Casimir inequalities for the spin-(1, ½, ½, 1) Heisenberg four-leg tube

Each cell n ∈ ℤ has spins aₙ, bₙ, cₙ and dₙ of lengths 1, ½, ½ and 1 (ħ = 1), and

H = Σₙ [aₙ·aₙ₊₁ + bₙ·bₙ₊₁ + cₙ·cₙ₊₁ + dₙ·dₙ₊₁ + 2 (aₙ·bₙ + aₙ·cₙ + bₙ·dₙ + cₙ·dₙ)].

Bound the ground-state energy per cell, e, in exact rationals by adding angular momenta.

Bounds and percentage ranges are rounded outwards (lower ends down, upper ends up). The gap and percentages come from the printed bounds.

Averaged over n, let x = ⟨aₙ·aₙ₊₁ + dₙ·dₙ₊₁⟩/2, y = ⟨bₙ·bₙ₊₁ + cₙ·cₙ₊₁⟩/2 and z = ⟨aₙ·bₙ + aₙ·cₙ + bₙ·dₙ + cₙ·dₙ⟩/4, so that e = 2x + 2y + 8z. A block here is two groups of spins, with one coupling inside each and one between them. The pairs in a group of total length A add up to [A(A + 1) − Σs(s + 1)]/2, and groups of lengths A ≥ B have a scalar product in [−B(A + 1), AB]. A block's lowest level, averaged over its images under the lattice's symmetries, is a linear inequality on the means, and a linear program combines these.

Single bonds give x ≥ −2, y ≥ −3/4 and z ≥ −1, so e ≥ −4 − 3/2 − 8 = −27/2 = −13.5.

Blocks of three spins:
- a₂·(a₁ + a₃) ≥ −1×(2 + 1), so x ≥ −3/2 (the last optimum had −2).
- b₁·(d₁ + b₂) ≥ −½×(3/2 + 1), so y + z ≥ −5/4 (was −7/4).
- b₁·(a₁ + d₁) ≥ −½×(2 + 1), so z ≥ −3/4 (was −1).
Then e = 2x + 2(y + z) + 6z ≥ −3 − 5/2 − 9/2 = −10. An optimal point is x = −3/2, y = −1/2, z = −3/4.

Blocks of four spins:
- a₂·(a₁ + b₂ + a₃) ≥ −1×(5/2 + 1), so 2x + z ≥ −7/2 (was −15/4).
- b₁·(a₁ + d₁ + b₂) ≥ −½×(5/2 + 1), so y + 2z ≥ −7/4 (was −2).
Then e = (2x + z) + 2(y + 2z) + 3z ≥ −7/2 − 7/2 − 9/4 = −37/4 = −9.25. An optimal point is x = −11/8, y = −1/4, z = −3/4.

Blocks of five spins:
- a₂·(a₁ + b₂ + c₂ + a₃) ≥ −1×(3 + 1), so x + z ≥ −2 (was −17/8).
Then e = 2(x + z) + 2(y + 2z) + 2z ≥ −4 − 7/2 − 3/2 = −9. An optimal point is x = −5/4, y = −1/4, z = −3/4. Such blocks of six gain nothing in x, y and z alone.

All two-group blocks of up to six among nine consecutive spins (ordered a₁, b₁, c₁, d₁, a₂, …), with 13 unknowns, stay at −9.

From above, take products of blocks in which two groups at full length are coupled to their least total spin. The projection theorem gives the moments, and a bond between blocks has their product. Periods of 1 and 2 cells were searched.
- Single spins, repeated every two cells: point a₁, d₁, b₂, c₂ up and b₁, c₁, a₂, d₂ down. Then x = −1, y = −1/4 and z = −1/2, so e ≤ −13/2 = −6.5.
- Pairs: nothing lower was found.
- Up to four spins, repeated every two cells: couple a₁ + d₁ (spin 2) with b₁ + c₁ (spin 1) to total spin 1, pointing up, so that, for example, ⟨a₁·b₁⟩ = −3/4, ⟨aᶻ₁⟩ = 3/4 and ⟨bᶻ₁⟩ = −1/4; likewise a₂ + d₂ with b₂ + c₂, pointing down. Then x = −9/16, y = −1/16 and z = −3/4, so e ≤ −29/4 = −7.25.

Numerically, locally translation-invariant density matrices on 9 spins certify e ≥ −8.742 (2 s for the best cluster tried), and a matrix-product state of bond dimension 32 certifies e ≤ −8.239 (2 s). The gap between the rational bounds −9 and −29/4 is 1.75, about 21% of |e| ≈ 8.239. By the numerical bounds, the rational lower bound's own error is 14 to 44% of that gap.

The matrix-product state has x = −1.091, y = −0.221 and z = −0.702 (uncertified). Its excess over −9, which includes its own error, is the sum of each inequality's slack times its multiplier:

inequality | slack | multiplier | product
x + z ≥ −2 | 0.207 | 2 | 0.414
y + 2z ≥ −7/4 | 0.125 | 2 | 0.250
z ≥ −3/4 | 0.048 | 2 | 0.096

These products, from the rounded means, add up to 0.760.

With coupling J on the z bonds, e = 2x + 2y + 4Jz. Other blocks then matter too:
- b₂·(b₁ + b₃) ≥ −½×(1 + 1), so y ≥ −1/2.
- b₂·(b₁ + a₂ + d₂ + b₃) ≥ −½×(3 + 1), so y + z ≥ −1.
- b₂·(b₁ + a₂ + b₃) ≥ −½×(2 + 1), so 2y + z ≥ −3/2.

J | optimal x, y, z | e ≥
0 to 1 | −3/2, −1/2, −1/2 | −4 − 2J
1 to 4 | −5/4, −1/4, −3/4 | −3 − 3J